Ground-state phase diagram of the Blume–Capel model on the lattice of corner-sharing octahedra

The infinite lattice of corner-sharing octahedra consists of the integer points (x, y, z) with exactly one odd coordinate, with metric R² = x² + y² + z². Each site has a spin S = 0 or ±1, and H = Σ J SᵢSⱼ + Σ D Sᵢ², counting each pair once, with couplings labelled by symmetry class.

class | R² | example | pairs per site
1 | 2 | (1,0,0) to (0,1,0) | 4
2 | 4 | (0,1,0) to (2,1,0), ends share 2 class-1 neighbours | 2

Bound the ground-state energy per site, E₀, for all real J₁, J₂ and D.

With spatial averages Q = ⟨S²⟩ and C = ⟨SᵢSⱼ⟩, the energy per site is E = DQ + 4J₁C₁ + 2J₂C₂. An inequality that holds in every state of a small cluster can be averaged over all the cluster's symmetry images. That makes it a linear constraint on these moments in any configuration, periodic or not. Below, a, b, c, … are the values on a cluster's sites, in order, and brackets give the classes of their pairs.

On the pair a (0,1,0), b (2,1,0) [in class 2], the integer N = a−b has ⟨N⟩ = 0 and ⟨N²⟩ = 2Q − 2C₂, so N(N−1) ≥ 0 gives L₁ = Q − C₂ ≥ 0.
On the equilateral triangle a (1,0,0), b (0,1,0), c (0,0,1) [all pairs in class 1], a² + b² + c² + 2ab + 2ac + 2bc ≥ 0 in all 3³ states, so L₂ = Q + 2C₁ ≥ 0.
On the sites of L₂, ab + ac + bc ≥ −1 in all 3³ states, so L₃ = 1 + 3C₁ ≥ 0.
On the square a (1,0,0), b (0,1,0), c (2,1,0), d (1,2,0) [ab, ac, bd, cd in class 1; ad, bc in 2], N = a−b−c+d has ⟨N⟩ = 0 and ⟨N²⟩ = 4Q − 8C₁ + 4C₂, so N(N−1) ≥ 0 gives L₄ = Q − 2C₁ + C₂ ≥ 0.
On the square a (1,0,0), b (0,1,0), c (2,1,0), d (1,2,0), add these lines, whose means follow the arrows:
  a² + b² + c² + d² → 4Q
  2(ab + ac + bd + cd) → 8C₁
  2(ad + bc) → 4C₂
Over 3⁴ states the least sum is 0, so L₅ = Q + 2C₁ + C₂ ≥ 0.

These, with the obvious 1 − Q ≥ 0, enclose a polytope with 7 vertices. As E is linear, its least value at a vertex bounds E₀ from below.

vertex | k with Lₖ = 0 | Q | C₁ | C₂ | E
I | 1, 4 | 1 | 1 | 1 | 4J₁ + 2J₂ + D
II | 1, 3 | 1 | −1/3 | 1 | (6J₂ + 3D − 4J₁)/3
III | 1, 2, 3 | 2/3 | −1/3 | 2/3 | (4J₂ + 2D − 4J₁)/3
IV | 1, 2, 4, 5 | 0 | 0 | 0 | 0
V | 4, 5 | 1 | 0 | −1 | D − 2J₂
VI | 2, 3, 5 | 2/3 | −1/3 | 0 | (2D − 4J₁)/3
VII | 3, 5 | 1 | −1/3 | −1/3 | (3D − 4J₁ − 2J₂)/3

Periodic structures realize these:
I: S = −1 everywhere.
II: S = −1 where x ≡ 1 mod 2; otherwise S = +1 (3-site cell).
III: S = −1 at (1,0,0); S = +1 at (0,1,0); otherwise S = 0, with periods (2,0,0), (0,2,0), (0,0,2) (3-site cell).
IV: S = 0 everywhere.
V: S = −1 where x − y − z ≡ 1 mod 4; otherwise S = +1 (6-site cell).
VI: S = −1 where 2x + z ≡ 0 mod 4; S = +1 for 2; otherwise S = 0 (6-site cell).
VII: S = −1 at (0,0,−1), (0,1,0), (0,3,0), (0,0,1), (1,0,2), (1,2,2); otherwise S = +1, with periods (2,2,0), (2,−2,0), (2,0,4) (12-site cell).

As all 7 are realized, the bound is always exact. A realized vertex is a ground state wherever no adjacent vertex (in brackets) is lower:
I: J₁ ≤ 0 (II), 4J₁ + 2J₂ + D ≤ 0 (IV), J₁ + J₂ ≤ 0 (V).
II: J₁ ≥ 0 (I), 2J₂ + D ≤ 0 (III), J₂ ≤ 0 (VII).
III: 2J₂ + D ≥ 0 (II), 2J₁ ≥ 2J₂ + D (IV), J₂ ≤ 0 (VI).
IV: 4J₁ + 2J₂ + D ≥ 0 (I), 2J₂ + D ≥ 2J₁ (III), D ≥ 2J₂ (V), D ≥ 2J₁ (VI).
V: J₁ + J₂ ≥ 0 (I), 2J₂ ≥ D (IV), J₂ ≥ J₁ (VII).
VI: J₂ ≥ 0 (III), 2J₁ ≥ D (IV), D ≥ 2J₂ (VII).
VII: J₂ ≥ 0 (II), J₁ ≥ J₂ (V), 2J₂ ≥ D (VI).

The last table starts from the box in which each moment has its own range, and admits the Lₖ by cluster size. It counts the region's vertices and those that a structure realizes. The searches whose results were kept took 0.03 s, with candidate clusters and inequalities already listed.

inequalities | vertices | realized | relative volume
none | 8 | 1 | 7.20
up to 2 sites | 8 | 1 | 5.40
up to 3 sites | 10 | 4 | 3.36
up to 4 sites | 7 | 7 | 1.00